²⁴Mg in the p1/2–s1/2–d5/2 shell model with a contact force, spin 0

²⁴Mg is modelled as six protons and six neutrons outside an inert ¹²C core, in the finite basis of the orbits 0p1/2, 1s1/2 and 0d5/2 at ε = 0, 3.1 and 3.9 MeV. They interact only through the contact force −C b³ δ(r₁ − r₂), for oscillator orbitals of length b, with C = 60 MeV for pairs of isospin 0 and 80 MeV for isospin 1. Bound E, the lowest of the 256 levels with spin I = 0 and either parity.

Bounds are rounded outwards (lower ones down, upper ones up). Gaps come from the printed numbers.

Diagonal elements of the interaction V, in MeV:
p1/2–p1/2, J = 0, 1: −2.12, −1.59
p1/2–s1/2, J = 0, 1: −1.75, −1.16 (T = 0) and 0, −0.78 (T = 1)
p1/2–d5/2, J = 2, 3: −2.22, −1.27 (T = 0) and 0, −1.27 (T = 1)
s1/2–s1/2, J = 0, 1: −3.25, −2.44
s1/2–d5/2, J = 2, 3: −0.48, −1.19 (T = 0) and −0.95, 0 (T = 1)
d5/2–d5/2, J = 0…5: −4.00, −1.63, −0.91, −0.91, −0.38, −1.43
Between J = 0 pairs in p1/2, s1/2, d5/2, V ≈ [−2.12, −1.16, −2.57; −1.16, −3.25, −1.37; −2.57, −1.37, −4.00].

Average over all determinants of protons (p1/2)² (s1/2)² (d5/2)², neutrons (p1/2)² (s1/2)² (d5/2)². Pair counts times means of the unrounded V, isospin 0 then 1, are 3·(−1.5873) + 3·(−2.1165) for p1/2–p1/2, 4·(−1.3096) + 12·(−0.5820) for p1/2–s1/2, 4·(−1.6667) + 12·(−0.7408) for p1/2–d5/2, 3·(−2.4405) + 3·(−3.2540) for s1/2–s1/2, 4·(−0.8929) + 12·(−0.3968) for s1/2–d5/2 and (7/3)·(−1.2857) + (11/3)·(−0.8000) for d5/2–d5/2. With Σε = 28, this centroid, taken without regard to spin, is −42.24.

H is the sum over 66 pairs of V + (ε₁ + ε₂)/11, whose lowest eigenvalues, with their (J, T), are at least −6.248 (0⁺, 1), −2.759 (1⁺, 0), −1.868 (2⁻, 0), −1.781 (0⁺, 1), −1.477 (1⁺, 0), −1.465 (0⁻, 0) and −1.101 (3⁺, 0). So E ≥ 66·(−6.248) ≥ −412.37. By Yang's bound one pair state holds at most 12·10/(2·20) = 3 pairs, so filling the multiplets gives E ≥ 9·(−6.248) + 9·(−2.759) + 15·(−1.868) + 9·(−1.781) + 9·(−1.477) + 3·(−1.465) + 12·(−1.101) ≥ −156.02.

Minimizing ⟨H⟩ over two-body density matrices that obey necessary conditions gives a lower bound. Coupled to good angular momentum, the matrix has 30 entries, with ⟨I²⟩ = 0. D, Q and G require ⟨O†O⟩ ≥ 0 for O = aa, a†a† and a†a, and T1 and T2 require ⟨O†O + OO†⟩ ≥ 0 for a†a†a† and a†a†a, in blocks labelled by the rank, parity and isospin of O. Where a row's optimum clearly violates a block not yet imposed, one is named.
conditions | blocks, largest size | E ≥ | gap | violated eigenvalue | time
D | 16, 3 | −302.02 | 2209% | G(1⁺, 0): −9.9 | 20 ms
DQ | 32, 3 | −140.54 | 774% | G(1⁺, 0): −3.0 | 30 ms
DG | 36, 3 | −59.59 | 54% | Q(1⁺, 0): −0.16 | 30 ms
DQG | 52, 3 | −58.01 | 40% | T2(7/2⁺, 1/2): −0.16 | 40 ms
+T1 | 75, 8 | −56.85 | 30% | T2(7/2⁺, 1/2): −0.083 | 80 ms
+T2 | 102, 24 | −53.74 | 2.2% | – | 0.3 s
From above, diagonalization in the better parity sector (2,718 states, 0.2 s) gives −53.49. So −53.74 ≤ E ≤ −53.49 MeV, with the lower bound from the +T2 row, whose own certificate isn't printed. Gaps to that upper bound are shares of 11.25 MeV, the trial state's gain below the centroid.

In the trial state, the DQG certificate's squares make up its gap of 4.52 MeV (G 64%, Q 36%). Of its 20 G blocks, these matter most. Listed, from unrounded values, are the lowest eigenvalue at the DQ optimum, the MeV lost if the block is dropped, its squares' value in the trial state, and the main transitions in its leading square (where that is well determined).
block | eigenvalue | loss | value | transitions
(0⁺, 1) | −0.63 | 12 | 0.10 | 44% d5/2→d5/2, 43% p1/2→p1/2, 13% s1/2→s1/2
(3⁺, 0) | −1.67 | 5.6 | 0.23 | 81% d5/2→d5/2, 14% d5/2→s1/2, 5% s1/2→d5/2
(1⁺, 0) | −3.00 | 2.6 | 0.10 | –
(1⁺, 1) | −1.07 | 2.4 | 1.16 | 45% s1/2→s1/2, 37% d5/2→d5/2, 18% p1/2→p1/2
(2⁺, 0) | −1.67 | 1.6 | 0.29 | 68% d5/2→s1/2, 31% s1/2→d5/2
(3⁻, 0) | −1.37 | 1.4 | 0.16 | 84% d5/2→p1/2, 16% p1/2→d5/2
(3⁺, 1) | −0.26 | 0.66 | 0.64 | 43% d5/2→d5/2, 43% d5/2→s1/2, 14% s1/2→d5/2
(1⁻, 0) | −2.44 | 0.49 | 0.10 | 84% s1/2→p1/2, 16% p1/2→s1/2

The orbits' occupations (uncertified), and the number of pairs in the fullest J = 0 isotriplet:
optimum | p1/2 | s1/2 | d5/2 | pairs
DQ | 2.66 | 2.00 | 7.34 | 19.85
DQG | 3.69 | 2.84 | 5.47 | 3.84
+T1 | 3.59 | 3.17 | 5.23 | 3.75
+T2 | 3.74 | 3.46 | 4.80 | 3.50
diagonalization | 3.75 | 3.47 | 4.78 | 3.52

The lowest level of each of these spins, with the same H, has these two lower bounds and upper bound:
I | DQG | +T2 | E ≤
0 | −58.01 | −53.74 | −53.49
2 | −57.59 | −53.48 | −50.31
4 | −56.51 | −51.51 | −48.50
6 | −54.34 | −48.21 | −43.62
8 | −51.10 | −43.24 | −42.64
10 | −45.19 | −30.65 | −30.44
Above the I = 0 level, I = 2 lies at 0.01 to 3.43, I = 4 lies at 1.98 to 5.24 and I = 6 lies at 5.28 to 10.12 MeV, and I = 8 and 10 lie above it too.